The C2–N3 π bond order in oxazole from energy bounds alone

Oxazole, C₃H₃NO, is the planar ring O–CH–N–CH–CH, numbered 1 to 5 in that order. The ring atoms lie on a circle in the yz plane, with z pointing from its centre to O1 and numbers increasing from +z towards +y, and outside bonds are radial. It has O1–C2 = 1.35, C2–N3 = 1.30, N3–C4 = 1.37, C4–C5 = 1.38, C5–O1 = 1.34 and C–H = 1.09 Å. Ĥ is the Coulomb Hamiltonian of 6 π electrons (30 more are frozen) in 5 orbitals: π₁² π₂² π₃² of Hartree–Fock (RHF) in cc-pVDZ, and the 2 virtual π combinations closest to the STO-3G space. Its rounded integrals define a finite-basis problem, not the continuum one. Energies are in mEh, with totals counted from E(RHF) = −244.641 Eh. The Fock levels are π₁ −662 (57% on O1), π₂ −447 (46% on N3), π₃ −337 (40% on C5), π₄ 235 (37% on C2) and π₅ 328 (39% on C4). Percentages are uncertified weights of orbitals on atoms and, below, of vectors in excitations i → a of the RHF determinant (only the largest are listed).

ψ is the lowest of 50 ¹A′ states (in Cs), and A is the C2–N3 π bond order, ½(u†v + v†u) summed over spin, for their atomic p_x orbitals u and v. Operators are projected on these states. Atomic orbitals are the valence STO-3G functions, projected on the active orbitals and Löwdin-orthogonalized. Enclose ⟨A⟩ in ψ from the concavity of the lowest energy of Ĥ + λA, using a sharp floor under the second level and these trial states, found anew at each λ in fixed orbitals: Ritz vectors in the Hartree–Fock determinant's Krylov spaces. Bounds are rounded outwards. Widths are taken from the printed bounds; other table entries, intermediate steps and diagnostics use unrounded values.

As exceptions, the worked example's bounds on ⟨A⟩, its δ, each λ* and ratios quoted in the text come from the printed numbers. The Ritz bound U is rounded up, and Temple's L down.

Shell by shell, RHF gives 2×0.1084 (π₁) + 2×0.1772 (π₂) + 2×0.1216 (π₃) ≈ 0.814. A's spectrum lies between A₋ = −1 and A₊ = 1. With ψ as a trial state, the lowest ¹A′ level of Ĥ + λ(A − 0.81) obeys E₀(λ) ≤ E₀(0) + λ(⟨A⟩ − 0.81). So ⟨A⟩ is enclosed by a Ritz bound U ≥ E₀(0) and Temple's L = E − σ²/(β − E) ≤ E₀(±λ), where E and σ are a trial state's mean energy and spread. β is the second level (at λ = 0, 30% π₃ → π₅) rounded down, and is proved by an untimed Cholesky factorization after lifting the lowest state. λ is in mEh.

Krylov 4 (4 functions) has U = −52.702. At λ = 50, L = −55.3466 − 15.991²/(242 + 55.3466) ≈ −56.207, so ⟨A⟩ ≥ 0.81 + (−56.207 + 52.702)/50 ≈ 0.739. At λ = −50, L = −51.3699 − 15.768²/(297 + 51.3699) ≈ −52.084, so ⟨A⟩ ≤ 0.81 + (−52.702 + 52.084)/50 ≈ 0.798.
λ | E | σ | β | L | ⟨A⟩
−200 | −53.642 | 21.7 | 350 | −54.806 | ≤ 0.821
−100 | −51.174 | 17.8 | 320 | −52.025 | ≤ 0.804
−50 | −51.370 | 15.8 | 297 | −52.084 | ≤ 0.798
−20 | −52.023 | 15.0 | 282 | −52.699 | ≤ 0.810
−10 | −52.337 | 14.9 | 276 | −53.014 | ≤ 0.842
0 | −52.702 | 14.9 | 271 | −53.385 | –
10 | −53.120 | 14.9 | 265 | −53.818 | ≥ 0.698
20 | −53.591 | 15.0 | 260 | −54.312 | ≥ 0.729
50 | −55.347 | 16.0 | 242 | −56.207 | ≥ 0.739
100 | −59.546 | 19.4 | 212 | −60.933 | ≥ 0.727
200 | −74.062 | 31.2 | 148 | −78.453 | ≥ 0.681

Summed over excited states, the uncertified curvature −E₀″(0) is χ = 2×0.197²/324 (30% π₃ → π₅) + 2×0.0998²/744 (41% π₃² → π₄ π₅) + 2×0.237²/806 (28% π₂ π₃ → π₄ π₅) + 2×0.121²/1081 (23% π₁ π₂ → π₄ π₅) + … ≈ 0.000563. If the uncertainty δ = U − L(0) = 0.683 and χ stayed constant, ±λ would give a width of 2δ/λ + χλ, which is least, 0.055, at λ* = √(1.366/0.000563) ≈ 49. Of the actual 0.059, rounding aside, about 49% comes from curvature, 37% from the errors of L and the rest from the error of U.

For each trial space, trying round λ in a range set by λ*, the excitation gap and A's spread, and with the width in units of 0.0437, the distance from RHF's 0.8145 to the uncertified true 0.7708:
trial | dimension | ms each | δ | λ* | best λ tried | lower | upper | width
RHF | 1 | <0.1 | 170 | 780 | 200, −500 | −0.9 | A₊ | 43
Krylov 2 | 2 | 0.2 | 19 | 260 | ±200 | 0.46 | 0.90 | 10
Krylov 4 | 4 | 0.3 | 0.68 | 49 | ±50 | 0.739 | 0.798 | 1.4
Krylov 6 | 6 | 0.4 | 0.016 | 7.5 | ±10 | 0.7662 | 0.7752 | 0.21
Krylov 8 | 8 | 0.5 | 0.00046 | 1.3 | ±1 | 0.7700 | 0.7716 | 0.037

From Krylov 4 to Krylov 8, δ shrinks 1500-fold and the width 37-fold. The RHF value, 0.81445, is first excluded by Krylov 4, and Krylov 8 proves that correlation in this space lowers ⟨A⟩ by 0.0428 to 0.0445. Of the uncertified shift, −0.0437, changes of occupation (chiefly π₁ −0.014, π₂ −0.043, π₃ −0.072, π₄ +0.073 and π₅ +0.056) supply −0.0443. The other 0.0006 is off-diagonal, A_pq times the density matrix, with its largest terms from π₂–π₄ (2×0.160×0.0199 ≈ 0.0064), π₁–π₂ (2×0.174×(−0.0146) ≈ −0.0051) and π₂–π₃ (2×0.204×(−0.00689) ≈ −0.0028).